Delsarte–Yudin bounds for 49 particles on the sphere S⁴ with the logarithmic repulsion −ln r

N = 49 classical particles lie on the unit sphere in ℝ⁵, and r is the chord between two. The energy E sums −ln r over all 1176 pairs, and E₀ is its minimum.

Bounds are rounded outwards (lower ones down, upper ones up). Gaps come from the printed bounds, and shares of the gap are rounded so that they add up.

With t = x·y = 1 − r²/2, a pair has f(t) = −½ ln(2 − 2t). The zonal polynomials of S⁴ are P₁ = t, P₂ = (5t² − 1)/4, P₃ = (7t³ − 3t)/4, P₄ = (21t⁴ − 14t² + 1)/8, P₅ = (33t⁵ − 30t³ + 5t)/8, P₆ = (429t⁶ − 495t⁴ + 135t² − 5)/64, … By the addition theorem, each structure factor S_k = 1 + (2/49) Σ_pairs P_k(t) is a sum of squares. For h = Σ c_k P_k,
E = 1200.5 c₀ − 24.5 h(1) + Σ_pairs (f − h) + 24.5 Σ_(k≥1) c_k S_k,
so E₀ ≥ 1200.5 c₀ − 24.5 h(1) if h ≤ f and c₁, c₂, … ≥ 0.

Where should h touch f? The uniform moments are ⟨t^j⟩ = 0, 1/5, 0, 3/35, 0, 1/21, … If S₁ to S_m vanished, a particle's 48 partners would have Σ t^j = 49⟨t^j⟩ − 1 = −1, 44/5, −1, 16/5, −1, 4/3, … up to j = m. Rule m, the Gauss or Radau quadrature for these sums, puts w partners at each root t of a polynomial. As f's derivatives are nonnegative, its Hermite interpolant there is an h ≤ f. Each has c_k ≥ 0, and proves E₀ ≥ 24.5 Σ w f. The last column is the rule's own 1 + Σ w P_(m+1)(t), which no real configuration can make negative. All entries are calculated from the unrounded t and w.
m | polynomial | t (w) | f(t) | lower bound | S_(m+1)
1 | 48t + 1 | −0.021 (48) | −0.3569 | −419.7 | −11
2 | (t + 1)(235t − 39) | −1 (7.69), 0.166 (40.31) | −0.6931, −0.2558 | −383.3 | −11
3 | 215t² + 20t − 39 | −0.475 (22.56), 0.382 (25.44) | −0.5409, −0.1060 | −365.05 | −4.0
4 | (t + 1)(273t² − 38t − 39) | −1 (2.09), −0.315 (25.69), 0.454 (20.22) | −0.6931, −0.4834, −0.04408 | −361.62 | −3.2
5 | 203t³ + 70t² − 67t − 10 | −0.711 (8.37), −0.137 (23.41), 0.504 (16.22) | −0.6152, −0.4109, 0.004003 | −360.307 | 0.12
At m = 6 the rule needs w = −0.14 at t = −1. Rule 5 has S₇ = 4.0, S₈ = 1.9, S₉ = −1.4, S₁₀ = 0.75, S₁₁ = 1.4.

For an explicit h of degree 5, round the nodes to −0.7, −0.7, −0.1, −0.1, 0.5, 0.5 (doubled where h is tangent). Calculated unrounded and shown to 6 decimals, f's divided differences are
order 0: −0.611888, −0.611888, −0.394229, −0.394229, 0, 0
order 1: 0.294118, 0.362765, 0.454545, 0.657048, 1
order 2: 0.114412, 0.152967, 0.337504, 0.571587
order 3: 0.064258, 0.15378, 0.390138
order 4: 0.074602, 0.196965
order 5: 0.101969
h = −0.611888 + 0.294118(t + 0.7) + 0.114412(t + 0.7)² + 0.064258(t + 0.7)²(t + 0.1) + 0.074602(t + 0.7)²(t + 0.1)² + 0.101969(t + 0.7)²(t + 0.1)²(t − 0.5)
= −0.346679 + 0.497922t + 0.240642t² + 0.181582t³ + 0.186768t⁴ + 0.101969t⁵
= −0.282542 + 0.600022 P₁ + 0.292123 P₂ + 0.156732 P₃ + 0.07115 P₄ + 0.02472 P₅.
Here f − h = (t + 0.7)²(t + 0.1)²(t − 0.5)² f⁽⁶⁾(ξ)/720 ≥ 0, h(1) = 0.8622 and E₀ ≥ −360.32.

Rule 5 violates S₉ ≥ 0. Linear programs go further, with h ≤ f proved in interval arithmetic.
degree | k > 5 held at S_k ≈ 0 | nearest shells t (w) with w ≥ 0.01, uncertified | lower bound | next S_k ≤ −0.002 (k ≤ 20) | seconds
9 | 9 | −0.445 (7.36), −0.078 (19.69), 0.511 (15.54) | −360.212 | S₁₀ = −0.13 | 0.04
10 | 9, 10 | −0.419 (7.59), −0.073 (19.14), 0.511 (15.52) | −360.211 | – | 0.03

The best of 1000 numerical descents has, numerically, 24 kinds of site, with t from −0.987 to 0.639. Its verified energy gives −360.211 ≤ E₀ ≤ −359.973. Random positions average −325.14, so the correlation energy (the amount that the upper bound saves) is 34.83. Relative to the correlation energy, the gap is 171% at degree 1, 67% at 2, 15% at 3, 4.7% at 4, 0.96% at 5, 0.69% at 9 and 0.68% at 10.

Of the remaining gap of 0.238, Σ (f − h) supplies 68.5% (all shares are uncertified, and from unrounded values). Here the trial's pairs are assigned to the relaxed optimum's nearest shell in t:
r | partners, relaxed | partners, trial | share of gap
0.989 | 15.5 | 15.88 | 47.6%
1.465 | 19.1 | 17.47 | 9.9%
1.684 | 7.59 | 8.78 | 1.7%
1.875 | 5.75 | 5.88 | 9.3%
The S_k supply 31.5%. Forbidding P_k at degree 10 adds the last column to the relative gap. A 0 means zero within the solvers' tolerance.
k | c_k | relaxed S_k | trial S_k | share of gap | loss
1 | 0.600 | 0 | 0 | 0% | 911%
2 | 0.292 | 0 | 0.00018 | 0.6% | 146%
3 | 0.156 | 0 | 0.00096 | 1.5% | 53%
4 | 0.0706 | 0 | 0.0075 | 5.5% | 13%
5 | 0.0239 | 0 | 0.034 | 8.4% | 3.3%
6 | 0 | 0.55 | 1.0 | 0% | 0
7 | 0 | 3.3 | 2.7 | 0% | 0
8 | 0 | 1.7 | 1.3 | 0% | 0
9 | 0.00344 | 0 | 0.38 | 13.6% | 0.27%
10 | 0.000326 | 0 | 0.57 | 1.9% | 0.0015%

No slack term can exceed the gap, so a ground state has every r ≥ 0.41 (by interval bounds on the last f − h; the trial's least is 0.849) and S₁ ≤ 0.238/(24.5c₁) ≤ 0.017, or |Σx| ≤ 0.92.